Handy–Bessis bounds for the asymmetric double well x⁶ + 2x⁵ − 4x³ + 0.5x

A particle on the whole line has H = ½p² + V, with V = x⁶ + 2x⁵ − 4x³ + 0.5x and ħ = m = 1. V has a local minimum of −0.769 at x ≈ 0.864; a local minimum of −0.0687 at x ≈ −0.207; a local maximum of 0.0689 at x ≈ 0.208. Bound the lowest level, E₀.

Bounds, including derived ones, are rounded outwards (lower ones down, upper ones up). Widths come from the printed numbers.

The lowest state has no node, so μₜ = ∫xᵗψ dx are the moments of a positive measure. For a test function h, (H − E)h = R with
  R = −0.5h″ + (x⁶ + 2x⁵ − 4x³ + 0.5x − E)h.
At E = E₀, ∫Rψ dx = 0. Taking h = xᵗ gives
  μₜ₊₆ + 2μₜ₊₅ − 4μₜ₊₃ + 0.5μₜ₊₁ − Eμₜ − 0.5t(t − 1)μₜ₋₂ = 0
With μ₀ = 1, in terms of E, μ₁, μ₂, μ₃, μ₄ and μ₅,
  μ₆ = E − 0.5μ₁ + 4μ₃ − 2μ₅
  μ₇ = −2E + μ₁ + Eμ₁ − 0.5μ₂ − 8μ₃ + 4μ₄ + 4μ₅
  μ₈ = 1 + 4E − 2μ₁ − 2Eμ₁ + μ₂ + Eμ₂ + 15.5μ₃ − 8μ₄ − 4μ₅
  μ₉ = −2 − 4E + 5μ₁ + 4Eμ₁ − 2μ₂ − 2Eμ₂ − 15μ₃ + Eμ₃ + 15.5μ₄

Their Hankel matrix must be positive. For instance,
  μ₄μ₆ − μ₅² = Eμ₄ − 0.5μ₁μ₄ + 4μ₃μ₄ − 2μ₄μ₅ − μ₅² ≥ 0
Where that fails, some h has R > 0, which the integral above forbids at E₀. At E = −0.2,
  h = x⁴ − 2x³ − 3x² + 2.7x + 7
  h″ = 12x² − 12x − 6
  R = x¹⁰ − 7x⁸ − 7.3x⁷ + 20.4x⁶ + 26.5x⁵ − 11.6x⁴ − 29.9x³ − 5.25x² + 10.04x + 4.4
R is positive, with minimum 0.073 at x ≈ 0.878. As h > 0 too, the local energy E + R/h exceeds E, and E₀ > −0.2 (Barta).
At E = 1.1,
  h = x⁶ − 8x⁴ + x³ + 24x² − 2x − 23
  h″ = 30x⁴ − 96x² + 6x + 48
  R = x¹² + 2x¹¹ − 8x¹⁰ − 19x⁹ + 26x⁸ + 78.5x⁷ − 32.1x⁶ − 146x⁵ + 2.3x⁴ + 102.9x³ + 20.6x² − 12.3x + 1.3
R is positive, with minimum 0.25 at x ≈ 0.146. Here h changes sign at x ≈ −1.31 and 1.35. Kept only where h < 0, so that hR < 0, the test function is a trial state of energy below E, so E₀ < 1.1.
The table has the best bounds found as more moments are used, each with an exactly checked h. Diagonalization guides the search for E. The interval's width is relative to the first excitation energy, E₁ − E₀ ≈ 1.93.

moments up to | matrix size | E₀ | width | seconds
x⁶ | 4 | ≥ −0.78 | — | 0.02
x⁸ | 5 | ≥ −0.77 | — | 0.02
x¹⁰ | 6 | ≥ −0.16 | — | 0.02
x¹² | 7 | [0.20, 0.95] | 0.39 | 0.03
x¹⁴ | 8 | [0.30, 0.89] | 0.31 | 0.03
x¹⁶ | 9 | [0.40, 0.68] | 0.15 | 0.04
x²⁰ | 11 | [0.560, 0.597] | 0.019 | 0.06
x²⁴ | 13 | [0.5723, 0.583] | 0.0055 | 0.09
x²⁸ | 15 | [0.5748, 0.57644] | 8.5×10⁻⁴ | 0.1
x³² | 17 | [0.57594, 0.57623] | 1.5×10⁻⁴ | 0.2
x⁴⁰ | 21 | [0.576033, 0.5760417] | 4.5×10⁻⁶ | 0.3

Any positive factor may multiply both the measure and the test function, which changes the recursion. With moments up to x²⁰, and factors scaled to the diagonalized state's size:

factor | E₀ | width
exp(−0.3x²) | [0.566, 0.598] | 0.017
exp(−x²) | [0.567, 0.582] | 0.0078
exp(−2x²) | [0.5732, 0.582] | 0.0046
exp(−0.2x⁴) | [0.5738, 0.5791] | 0.0027
exp(−0.6x⁴) | ≤ 0.5782 | —
exp(−1.5x⁴) | ≤ 0.623 | —

With the factor exp(−0.2x⁴),
  R = −0.5h″ + 0.8x³h′ + (0.68x⁶ + 2x⁵ − 4x³ + 1.2x² + 0.5x − E)h
  0.68μₜ₊₆ + 2μₜ₊₅ − 4μₜ₊₃ + 0.4(2t + 3)μₜ₊₂ + 0.5μₜ₊₁ − Eμₜ − 0.5t(t − 1)μₜ₋₂ = 0
At E = 0.2,
  h = x⁴ − 2x³ − 6x² + 10x + 21
  h′ = 4x³ − 6x² − 12x + 10
  h″ = 12x² − 12x − 12
  R = 0.68x¹⁰ + 0.64x⁹ − 8.08x⁸ − 9.2x⁷ + 46.68x⁶ + 59.3x⁵ − 58x⁴ − 66.6x³ + 25.4x² + 14.5x + 1.8
R is positive, with minimum 0.25 at x ≈ 0.825. Also h > 0, so E₀ > 0.2.
At E = 1,
  h = x⁴ + 10x³ + 25x² − 30x − 44
  h′ = 4x³ + 30x² + 50x − 30
  h″ = 12x² + 60x + 50
  R = 0.68x¹⁰ + 8.8x⁹ + 37x⁸ + 25.6x⁷ − 125.52x⁶ − 151.5x⁵ + 194x⁴ + 118.5x³ − 98.8x² − 22x + 19
R is positive, with minimum 1.5 at x ≈ −0.644. Here h changes sign at x ≈ −0.963 and 1.45, so E₀ < 1.

moments up to | E₀ with this factor | width | seconds
x⁶ | ≥ −0.06 | — | 0.01
x⁸ | [−0.04, 2.09] | 1.1 | 0.03
x¹⁰ | [0.29, 0.90] | 0.32 | 0.03
x¹² | [0.35, 0.81] | 0.24 | 0.03
x¹⁴ | [0.49, 0.72] | 0.12 | 0.04
x¹⁶ | [0.534, 0.592] | 0.030 | 0.05
x²⁰ | [0.5738, 0.5791] | 0.0027 | 0.07
x²⁴ | [0.57563, 0.57649] | 4.5×10⁻⁴ | 0.1
x²⁸ | [0.576022, 0.576069] | 2.4×10⁻⁵ | 0.1
x³² | [0.5760368, 0.576045] | 4.2×10⁻⁶ | 0.2
x⁴⁰ | [0.57603922, 0.57603928] | 3.1×10⁻⁸ | 0.4

Perturbation theory about the oscillator 2x², whose lowest state is exp(−x²), multiplies that state by 1 + h₁ + h₂ + …, with
  h₁ = (240x + 255x² + 320x³ − 150x⁴ − 192x⁵ − 80x⁶)/960
Its partial sums, of the terms as rounded, compare with the best bounds on E₀ as follows.

order | energy term | sum | (sum − nearer bound)/(E₁ − E₀)
0 and 1 | 47/64 ≈ 0.734 | 0.734 | 0.082
2 | −2551/8192 ≈ −0.311 | 0.423 | −0.079
3 | ≈ 2.218 | 2.641 | 1.1
4 | ≈ −42.494 | −39.853 | −21

Let E* be the lowest level for V = x⁶ + x⁵ − 4x³ + 0.5x. With test functions exp(−0.2x⁴) h,
  R = −0.5h″ + 0.8x³h′ + (0.68x⁶ + x⁵ − 4x³ + 1.2x² + 0.5x − E)h
  0.68μₜ₊₆ + μₜ₊₅ − 4μₜ₊₃ + 0.4(2t + 3)μₜ₊₂ + 0.5μₜ₊₁ − Eμₜ − 0.5t(t − 1)μₜ₋₂ = 0
  μ₆ = (50E − 25μ₁ − 60μ₂ + 200μ₃ − 50μ₅)/34
  μ₇ = (−1250E + 625μ₁ + 850Eμ₁ + 1075μ₂ − 6700μ₃ + 3400μ₄ + 1250μ₅)/578
  μ₈ = (14450 + 31250E − 15625μ₁ − 21250Eμ₁ − 26875μ₂ + 14450Eμ₂ + 160275μ₃ − 125460μ₄ + 26550μ₅)/9826
At E = −0.5,
  h = x² + 10x + 40
  h′ = 2x + 10
  h″ = 2
  R = 0.68x⁸ + 7.8x⁷ + 37.2x⁶ + 36x⁵ − 37.2x⁴ − 139.5x³ + 53.5x² + 25x + 19
R is positive, with minimum 2.1 at x ≈ 0.970. Also h > 0, so E* > −0.5.
At E = 0.7,
  h = x⁴ + 6x³ + 10x² − 26x − 30
  h′ = 4x³ + 18x² + 20x − 26
  h″ = 12x² + 36x + 20
  R = 0.68x¹⁰ + 5.08x⁹ + 12.8x⁸ − 11.68x⁷ − 66x⁶ − 47.9x⁵ + 134.3x⁴ + 68.8x³ − 62x² − 14.8x + 11
R is positive, with minimum 0.97 at x ≈ −0.646. Here h changes sign at x ≈ −0.969 and 1.79, so E* < 0.7.
Moments up to x⁴⁰ put E* in [0.29421137, 0.29421140], and E* − E₀ in [−0.28182791, −0.28182782].